Two-mode Dicke model of 5 qubits with a direct dipole coupling

N = 5 qubits with Pauli matrices X, Y, Z couple to two untruncated modes through q = a + a†, q′ = b + b† and y = ΣXᵢ/√N. In units of a's quantum,
H = a†a + 4b†b + 0.75ΣZᵢ + 0.25qy + 0.6q′y − 0.1y².
Enclose the ground energy E over all spin sectors, and ⟨q²⟩.

Bounds and percentage ranges are rounded outwards (lower ends down, upper ends up), and product states' energies are rounded up. Gaps and percentage errors come from the printed numbers.

With |A|² = A†A, a†a = |a − a†|²/4 + q²/4 − 1/2, so the commuting coordinates x = (q, q′, y) have the potential xᵀKx/4, with K = [1, 0, 0.5; 0, 4, 1.2; 0.5, 1.2, −0.4]. The qubits' splitting is Δ = 1.5. If their total spin were an oscillator (Holstein–Primakoff), the squared frequencies would be the eigenvalues of diag(1, 4, 1.5)(K + diag(0, 0, 1.5)), so z³ − 18.65z² + 35.035z − 11.76 = 0 and z ≈ 0.433, 1.64, 16.6. The unrounded roots estimate E as (Σ√z − 6.5)/2 − 3.75 ≈ −3.9952. A product state with ⟨X⟩ = 0, and each mode in its best Gaussian state, gives E ≤ −3.8500. Ritz's method on 19926 permutation-symmetric states about it gives E ≤ −3.9756, a gain of C ≈ 0.126.

From below, subtract |A|²/4 for one operator A on each mode and each qubit, as if the ground state were a Gaussian in x.
For a: A = (a − a†) + 0.957q − 0.016q′ + 0.24y. Its commutator leaves (0.957 − 1)/2 = −0.0215.
For b: A = 2(b − b†) − 0.032q + 1.98q′ + 0.468y. Its commutator leaves (3.96 − 4)/2 = −0.02.
For a qubit: A = −icY + 1.299(X − y/√5) + (0.284q + 0.276q′ + 1.004y)/√5. Its own X has the weight 1.299 + (1.004 − 1.299)/5 = 1.24, so c = 1.5/1.24 ≈ 1.2097 makes the commutator supply 0.75Z. In the sum over the group, Σ(X − y/√N)² = N − y² and its cross terms cancel, so the group costs 5(c² + 1.299²)/4 ≤ 3.9385.
Let W's rows be the linear forms in x that end each A. What is left of K is
K + diag(0, 0, 1.299²) − WᵀW = [0.002471, 0.000288, 0.00016; 0.000288, 0.003168, 0.000096; 0.00016, 0.000096, 0.002761].
That is positive semidefinite, with the nonzero pivots 0.0025, 0.0031, 0.0027, so E ≥ −0.0215 − 0.02 − 3.9385 = −3.98.

With more digits, and with parts of W left out:
restriction | lower bound | gap/C | time
no x in the modes' A (adiabatic) | −6.356 | 19 | 20 ms
W diagonal | −4.963 | 7.8 | 10 ms
no q or q′ in the qubits' A | −4.046 | 0.56 | 10 ms
no y in the modes' A | −4.226 | 2.0 | 10 ms
no restriction | −3.9775 | 0.015 | 10 ms
The oscillator estimate is too low by 14% to 16% of C.

Re-optimized squares give H + 0.05q² ≥ −3.9242 and H − 0.05q² ≥ −4.0384. Subtracting E ≤ −3.9756 and dividing shows 1.028 ≤ ⟨q²⟩ ≤ 1.256 in the ground state, where a's vacuum has 1.

With one thing changed, and C taken afresh in each row:
change | product state's ⟨X⟩ | its energy | oscillator estimate | E | gap/C
mode–qubit couplings × 0.25 | 0 | −3.850000 | −3.864778 | [−3.862465, −3.862443] | 0.0018
× 0.5 | 0 | −3.85000 | −3.88682 | [−3.88309, −3.88297] | 0.0036
× 0.75 | 0 | −3.85000 | −3.92726 | [−3.91982, −3.91934] | 0.0069
× 1.5 | 0.463 | −3.877 | unstable | [−4.213, −4.187] | 0.084
× 2 | 0.839 | −4.569 | unstable | [−4.894, −4.741] | 0.89
each N × 4 | 0 | −15.10000 | −15.24523 | [−15.23990, −15.23895] | 0.0068
each N × 20 | 0 | −75.10000 | −75.24523 | [−75.24411, −75.24385] | 0.0018